A moment hierarchy for spins 1/2 on a tube of 7 stacked triangles

All 21 sites have spin s = 1/2. H = Σ J Sᵢ·Sⱼ over 39 bonds:
J = 1 on 1–2, 1–3, 1–4, 2–3, 2–5, 3–6, 4–5, 4–6, 4–7, 5–6, 5–8, 6–9, 7–8, 7–9, 7–10, 8–9, 8–11, 9–12, 10–11, 10–12, 10–13, 11–12, 11–14, 12–15, 13–14, 13–15, 13–16, 14–15, 14–17, 15–18, 16–17, 16–18, 16–19, 17–18, 17–20, 18–21, 19–20, 19–21, 20–21
It has 2,097,152 states and 12 site symmetries. Enclose its ground-state energy E₀.

Bounds are rounded outwards (lower ones down, upper ones up). Gaps and percentages come from the printed bounds.

Luttinger–Tisza. As a matrix, J + diag(μ) ⪰ 0 for μ = 2 on {1,2,3,19,20,21} and 3 on {4…18}. Then H + ½Σ μSᵢ² is a sum of squares, and E₀ ≥ −½Σ μ s(s+1) = −½(6×2×0.75 + 15×3×0.75) ≥ −21.375. With s² instead, unentangled states have ⟨H⟩ ≥ −7.125.

Or split H into solvable pieces and their symmetry images, and add up the minima. S(A) sums the spins on the sites A:
  0.5 S₄·S(1,5,7) ≥ −0.5×(1/2)×(3/2 + 1) = −0.625 [12 images]
  0.5 S₁₀·S(7,11,13) ≥ −0.5×(1/2)×(3/2 + 1) = −0.625 [6 images]
  0.5 S(1,2,3)² ≥ 0.5×(1/2)×(3/2) = 0.375; likewise S(19,20,21)²
  0.5 S(7,8,9)² ≥ 0.5×(1/2)×(3/2) = 0.375; likewise S(13,14,15)²
Pairs in several pieces get their full J: 2×0.5 = 1 on 1–4, 4–5, 4–7, 7–10, 10–11 (and pairs equivalent by symmetry). Subtract the squares' s(s+1) terms, 6×0.75 = 4.5. So E₀ ≥ −12×0.625 − 6×0.625 + 2×0.375 + 2×0.375 − 4.5 = −14.25. Luttinger–Tisza's optimum would make 0.5 S(1,2,3)² ≈ 0.00, below its minimum.

Singlets on 1–3, 4–7, 5–8, 6–9, 10–13, 11–14, 12–15, 16–19, 17–20, 18–21 give E₀ ≤ −10×0.75 = −7.5.

Matrix-product states of spin 1/2 keeping 10, 30, 100 and 300 multiplets (4 s) certify E₀ ≤ −11.332, −11.361, −11.361 and −11.361. From below, minimize ⟨H⟩ over moments that obey ⟨O†O⟩ ≥ 0 for O in a growing span of operators, and two commutator conditions that any ground state meets. Quadratics are Sᵢ·Sⱼ, Sᵢ×Sⱼ and the symmetric traceless tensors SᵢᵃSⱼᵇ. Gaps are relative to the best trial energy, −11.361:
  the identity and the 21 spins, which is Luttinger–Tisza with the best μ (28 moments, <0.1 s): E₀ ≥ −21.375, gap 88%
  + quadratics on the 39 bonds (232 moments, 0.1 s): E₀ ≥ −12.391, gap 9.1%
  + quadratics on 90 pairs within distance 2 (792 moments, 0.8 s): E₀ ≥ −12.125, gap 6.7%
  + quadratics on all 210 pairs (1648 moments, 8 s): E₀ ≥ −11.911, gap 4.8%
  + ⟨[H, Sᵢ·Sⱼ×Sₖ]⟩ = 0 (1648 moments, 9 s): E₀ ≥ −11.875, gap 4.5%
  + ⟨[O†, [H, O]]⟩ ≥ 0 (1648 moments, 31 s): E₀ ≥ −11.821, gap 4.0%
  + Sᵢ(Sⱼ·Sₖ) and Sᵢ·Sⱼ×Sₖ on connected sites (5133 moments, 100 s): E₀ ≥ −11.551, gap 1.7%
So −0.5501 ≤ E₀/21 ≤ −0.5410. Entanglement gains at least −7.125 + 11.361 = 4.236, and the enclosure's width, 0.19, is 4.5% of that.

The quadratics gain 9.464 in reaching −11.911. That bound falls to −12.147 (2% of the gain lost) without Sᵢ·Sⱼ, falls to −12.014 (1% of the gain lost) without Sᵢ×Sⱼ and falls to −11.933 (under 1% of the gain lost) without the tensors.

Uncertified mean ⟨Sᵢ·Sⱼ⟩ in the last relaxation (trial state in brackets), for 75 of the 210 pairs:
  distance 1: −0.214 (−0.211) on 6 pairs like 1–2, −0.515 (−0.506) on 6 pairs like 1–4, −0.184 (−0.184) on 6 pairs like 4–5, −0.312 (−0.312) on 6 pairs like 4–7, −0.201 (−0.192) on 6 pairs like 7–8, −0.407 (−0.397) on 6 pairs like 7–10, −0.183 (−0.184) on 3 pairs like 10–11
  distance 2: 0.125 (0.124) on 12 pairs like 1–5
  distance 3: −0.092 (−0.083) on 12 pairs like 1–8
  distance 4: 0.059 (0.057) on 12 pairs like 1–11
The pieces' gap of 25% arises as the trial state's unrounded correlations give 0.5 S₄·S(1,5,7) ≈ −0.50 against −0.625, 0.5 S₁₀·S(7,11,13) ≈ −0.49 against −0.625, 0.5 S(1,2,3)² ≈ 0.49 against 0.375 and 0.5 S(7,8,9)² ≈ 0.55 against 0.375.

With ⟨H⟩ at most the trial energy, quadratics and commutators certify that in any ground state ⟨Sᵢ·Sⱼ⟩, averaged over the 6 pairs like 4–5, is in [−0.228, −0.112], out of [−0.75, 0.25]. Likewise S(S+1) ≤ 3.8, so the total spin is at most 3/2.